Local energies for the three-state quantum Potts model on an open chain of four sites

The bonds ⟨ij⟩ are 1–2, 2–3, 3–4. Each site has one of three colours. A bond with equal colours has energy J, and each change of one site's colour has amplitude −h. Enclose the lowest eigenvalue E₀ for
  (a) J = 2; h = 3
  (b) J = 3 on 2–3 and 4 elsewhere; h = 2

Bounds are rounded outwards (lower ones down, upper ones up). Percentages come from the rounded numbers as printed.

(a) No off-diagonal element is positive, so by Perron–Frobenius some ground state is nonnegative and has every symmetry. Up to the site permutation (1 4)(2 3), and renaming the colours, the amplitudes (with their weights) are ψ₁ on AAAA (3), ψ₂ on AAAB (12), ψ₃ on AABA (12), ψ₄ on AABB (6), ψ₅ on AABC (12), ψ₆ on ABAB (6), ψ₇ on ABAC (12), ψ₈ on ABBA (6), ψ₉ on ABBC (6), ψ₁₀ on ABCA (6). The weight w counts the configurations that share an amplitude. H is symmetric for the squared norm Σ wψ², and ⟨H⟩ = Σ wψ(Hψ)/Σ wψ². On the amplitudes, H acts as
  (Hψ)₁ = 6ψ₁ − 12ψ₂ − 12ψ₃
  (Hψ)₂ = −3ψ₁ + ψ₂ − 3ψ₄ − 3ψ₅ − 3ψ₆ − 3ψ₇ − 3ψ₈ − 3ψ₉
  (Hψ)₃ = −3ψ₁ − ψ₃ − 3ψ₄ − 3ψ₅ − 3ψ₆ − 3ψ₇ − 3ψ₈ − 3ψ₁₀
  (Hψ)₄ = −6ψ₂ − 6ψ₃ + 4ψ₄ − 12ψ₅
  (Hψ)₅ = −3ψ₂ − 3ψ₃ − 6ψ₄ + 2ψ₅ − 6ψ₇ − 3ψ₉ − 3ψ₁₀
  (Hψ)₆ = −6ψ₂ − 6ψ₃ − 12ψ₇
  (Hψ)₇ = −3ψ₂ − 3ψ₃ − 6ψ₅ − 6ψ₆ − 3ψ₉ − 3ψ₁₀
  (Hψ)₈ = −6ψ₂ − 6ψ₃ + 2ψ₈ − 6ψ₉ − 6ψ₁₀
  (Hψ)₉ = −6ψ₂ − 6ψ₅ − 6ψ₇ − 6ψ₈ + 2ψ₉
  (Hψ)₁₀ = −6ψ₃ − 6ψ₅ − 6ψ₇ − 6ψ₈
The row sums are −18, −20, −22, −20, −22, −24, −24, −22, −22, −24, so E₀ ≥ −24 (Gershgorin).

For any positive ψ, the lowest level is a weighted average of the entry-by-entry ratios Hψ/ψ, as the overlap of ψ with that nonnegative ground state shows. So the least ratio is a lower bound (Barta), while ⟨H⟩ is an upper bound. ψ = (9, 9, 10, 9, 10, 11, 11, 10, 10, 11) gives Hψ = (−174, −201, −223, −198, −220, −246, −246, −220, −220, −246), with ratios of about −19.33, −22.33, −22.3, −22, −22, −22.36, −22.36, −22, −22, −22.36. The least gives E₀ ≥ −246/11 ≥ −22.3637, and ⟨H⟩ = (−4698 − 21708 − 26760 − 10692 − 26400 − 16236 − 32472 − 13200 − 13200 − 16236)/(243 + 972 + 1200 + 486 + 1200 + 726 + 1452 + 600 + 600 + 726) ≤ −22.1330.

ψ = (63, 70, 78, 70, 78, 87, 87, 78, 78, 87) gives Hψ = (−1398, −1553, −1728, −1544, −1725, −1932, −1929, −1722, −1722, −1926), with ratios of about −22.19, −22.19, −22.15, −22.06, −22.12, −22.21, −22.17, −22.08, −22.08, −22.14. The least gives E₀ ≥ −644/29 ≥ −22.2069, and ⟨H⟩ = (−264222 − 1304520 − 1617408 − 648480 − 1614600 − 1008504 − 2013876 − 805896 − 805896 − 1005372)/(11907 + 58800 + 73008 + 29400 + 73008 + 45414 + 90828 + 36504 + 36504 + 45414) ≤ −22.1426.

Hence −22.2069 ≤ E₀ ≤ −22.1426, a gap of 0.29% of the trial energy's depth below the best unsymmetrized configuration (at 0). Numerically (uncertified) E₀ ≈ −22.1428, so the lower bound has over 99% of the slack.

(b) Now
  (Hψ)₁ = 11ψ₁ − 8ψ₂ − 8ψ₃
  (Hψ)₂ = −2ψ₁ + 5ψ₂ − 2ψ₄ − 2ψ₅ − 2ψ₆ − 2ψ₇ − 2ψ₈ − 2ψ₉
  (Hψ)₃ = −2ψ₁ + 2ψ₃ − 2ψ₄ − 2ψ₅ − 2ψ₆ − 2ψ₇ − 2ψ₈ − 2ψ₁₀
  (Hψ)₄ = −4ψ₂ − 4ψ₃ + 8ψ₄ − 8ψ₅
  (Hψ)₅ = −2ψ₂ − 2ψ₃ − 4ψ₄ + 4ψ₅ − 4ψ₇ − 2ψ₉ − 2ψ₁₀
  (Hψ)₆ = −4ψ₂ − 4ψ₃ − 8ψ₇
  (Hψ)₇ = −2ψ₂ − 2ψ₃ − 4ψ₅ − 4ψ₆ − 2ψ₉ − 2ψ₁₀
  (Hψ)₈ = −4ψ₂ − 4ψ₃ + 3ψ₈ − 4ψ₉ − 4ψ₁₀
  (Hψ)₉ = −4ψ₂ − 4ψ₅ − 4ψ₇ − 4ψ₈ + 3ψ₉
  (Hψ)₁₀ = −4ψ₃ − 4ψ₅ − 4ψ₇ − 4ψ₈
The row sums are −5, −9, −12, −8, −12, −16, −16, −13, −13, −16, so E₀ ≥ −16.

ψ = (3, 3, 4, 3, 4, 5, 5, 4, 4, 5) gives Hψ = (−23, −41, −50, −36, −48, −68, −68, −52, −52, −68), with ratios of about −7.67, −13.67, −12.5, −12, −12, −13.6, −13.6, −13, −13, −13.6. The least gives E₀ ≥ −41/3 ≥ −13.6667, and ⟨H⟩ = (−207 − 1476 − 2400 − 648 − 2304 − 2040 − 4080 − 1248 − 1248 − 2040)/(27 + 108 + 192 + 54 + 192 + 150 + 300 + 96 + 96 + 150) = −5897/455 ≤ −12.9604.

ψ = (7, 9, 11, 8, 11, 15, 15, 12, 12, 15) gives Hψ = (−83, −115, −144, −104, −142, −200, −198, −152, −152, −196), with ratios of about −11.86, −12.78, −13.09, −13, −12.91, −13.33, −13.2, −12.67, −12.67, −13.07. The least gives E₀ ≥ −40/3 ≥ −13.3334, and ⟨H⟩ = (−1743 − 12420 − 19008 − 4992 − 18744 − 18000 − 35640 − 10944 − 10944 − 17640)/(147 + 972 + 1452 + 384 + 1452 + 1350 + 2700 + 864 + 864 + 1350) ≤ −13.0104.

Hence −13.3334 ≤ E₀ ≤ −13.0104, a gap of 2.5% of the trial energy's depth below the best unsymmetrized configuration (at 0). Numerically E₀ ≈ −13.0153, so the lower bound has 98% of the slack.